A trapped atom with Weyl spin–orbit coupling

A spin-½ particle in three continuum dimensions has H = ½p² + ½r² + 0.75σ·p, with Pauli matrices σ and ħ = m = 1. Enclose E, the second level of total angular momentum J = 5/2.

Bounds, including intermediate ones, are rounded outwards (lower ones down, upper ones up). Relative gaps and percentages come from the printed numbers.

The oscillator states (n, ℓ) in this sector have ℓ = 2 or 3, and energy 2n + ℓ + 3/2. The term in σ·p joins (n, 2) to (n, 3), with the squared element 0.5625(n + 7/2), and (n, 3) to (n + 1, 2), with 0.5625(n + 1). The sector is a chain with energies aᵢ and bonds bᵢ from i to i + 1:
i | n, ℓ | aᵢ | bᵢ²
0 | 0, 2 | 3.5 | 63/32
1 | 0, 3 | 4.5 | 0.5625
2 | 1, 2 | 5.5 | 81/32
3 | 1, 3 | 6.5 | 1.125
4 | 2, 2 | 7.5 | 99/32
5 | 2, 3 | 8.5 | 1.6875
6 | 3, 2 | 9.5 | 3.65625
7 | 3, 3 | 10.5 | 2.25
8 | 4, 2 | 11.5 | 4.21875
9 | 4, 3 | 12.5 | 2.8125

Cutting the chain gives upper bounds. For lower bounds, Cauchy–Schwarz trades each bond b of the tail for shifts −w and −b²/w of its two sites. If the tail then stays above ε, there are at most as many levels below ε as negative pivots dᵢ = aᵢ − ε − bᵢ²/dᵢ₊₁.

Keep 4 sites, with w alternating between 0.43 and 0.78 from b₃ on. Site 4 becomes 7.5 − 0.78 − 1.125/0.43 ≥ 4.10, and site 5 becomes 8.5 − 0.43 − (99/32)/0.78 ≥ 4.10. Every two sites these rise by 0.69 and 1.3. At ε = 4.08:
  d₃ = 2.42 − 0.43 ≈ 1.99
  d₂ = 1.42 − (81/32)/1.99 ≈ 0.148015
  d₁ = 0.42 − 0.5625/0.148015 ≈ −3.3803
  d₀ = −0.58 + (63/32)/3.3803 ≈ 0.0024
With one negative pivot, E ≥ 4.08. The plain cut at ε = 4.22 has
  d₃ = 2.28
  d₂ = 1.28 − (81/32)/2.28 ≈ 0.1698
  d₁ = 0.28 − 0.5625/0.1698 ≈ −3.033
  d₀ = −0.72 + (63/32)/3.033 ≈ −0.071
With two negative pivots, E ≤ 4.22.

Keep 8 sites, with w alternating between 0.33 and 0.53 from b₇ on. Site 8 becomes 11.5 − 0.53 − 2.25/0.33 ≥ 4.151818, and site 9 becomes 12.5 − 0.33 − 4.21875/0.53 ≥ 4.210094. Every two sites these rise by 0.30 and 0.94. At ε = 4.082488:
  d₇ = 6.417512 − 0.33 ≈ 6.087512
  d₆ = 5.417512 − 3.65625/6.087512 ≈ 4.8168971675
  d₅ = 4.417512 − 1.6875/4.8168971675 ≈ 4.0671827442
  d₄ = 3.417512 − (99/32)/4.0671827442 ≈ 2.6568503345
  d₃ = 2.417512 − 1.125/2.6568503345 ≈ 1.9940782878
  d₂ = 1.417512 − (81/32)/1.9940782878 ≈ 0.1481285382
  d₁ = 0.417512 − 0.5625/0.1481285382 ≈ −3.3798656
  d₀ = −0.582488 + (63/32)/3.3798656 ≈ 0.0000056
With one negative pivot, E ≥ 4.082488. The plain cut at ε = 4.082510 has
  d₇ = 6.41749
  d₆ = 5.41749 − 3.65625/6.41749 ≈ 4.84775791
  d₅ = 4.41749 − 1.6875/4.84775791 ≈ 4.069390934
  d₄ = 3.41749 − (99/32)/4.069390934 ≈ 2.6572410954
  d₃ = 2.41749 − 1.125/2.6572410954 ≈ 1.9941185559
  d₂ = 1.41749 − (81/32)/1.9941185559 ≈ 0.148132171
  d₁ = 0.41749 − 0.5625/0.148132171 ≈ −3.3797945
  d₀ = −0.58251 + (63/32)/3.3797945 ≈ −0.0000042
With two negative pivots, E ≤ 4.082510.

In exact arithmetic, with gaps relative to the oscillator energy 1:
sites | first w | lower | upper | relative gap | seconds
2 | 0.95 | 3.6 | 5.5 | 1.9 | 0.03
3 | 1.4 | 3.97 | 4.92 | 0.95 | 0.03
4 | 0.43 | 4.08 | 4.22 | 0.14 | 0.03
5 | 0.77 | 4.082 | 4.113 | 0.031 | 0.03
6 | 0.36 | 4.0823 | 4.0855 | 0.0032 | 0.04
8 | 0.33 | 4.082488 | 4.082510 | 2.2e-5 | 0.03
10 | 0.32 | 4.082488874 | 4.082488938 | 6.4e-8 | 0.04

The eigenstate's weights on sites 0 to 7 are about 0.1118, 0.0193, 0.4941, 0.3145, 0.0501, 0.0094, 6.8e-4 and 6.7e-5 (uncertified). Second-order perturbation theory from site 1 gives 4.5 + (63/32)/1 − 0.5625/1 ≈ 5.906, which is above the best upper bound by 182% of 1.

The lowest level at four values of J:
J | without σ·p | lower | upper
1/2 | 1.5 | 0.88106 | 0.88107
3/2 | 2.5 | 1.63392 | 1.63393
5/2 | 3.5 | 2.42873 | 2.42874
7/2 | 4.5 | 3.24926 | 3.24927
Of these, J = 1/2 is the lowest.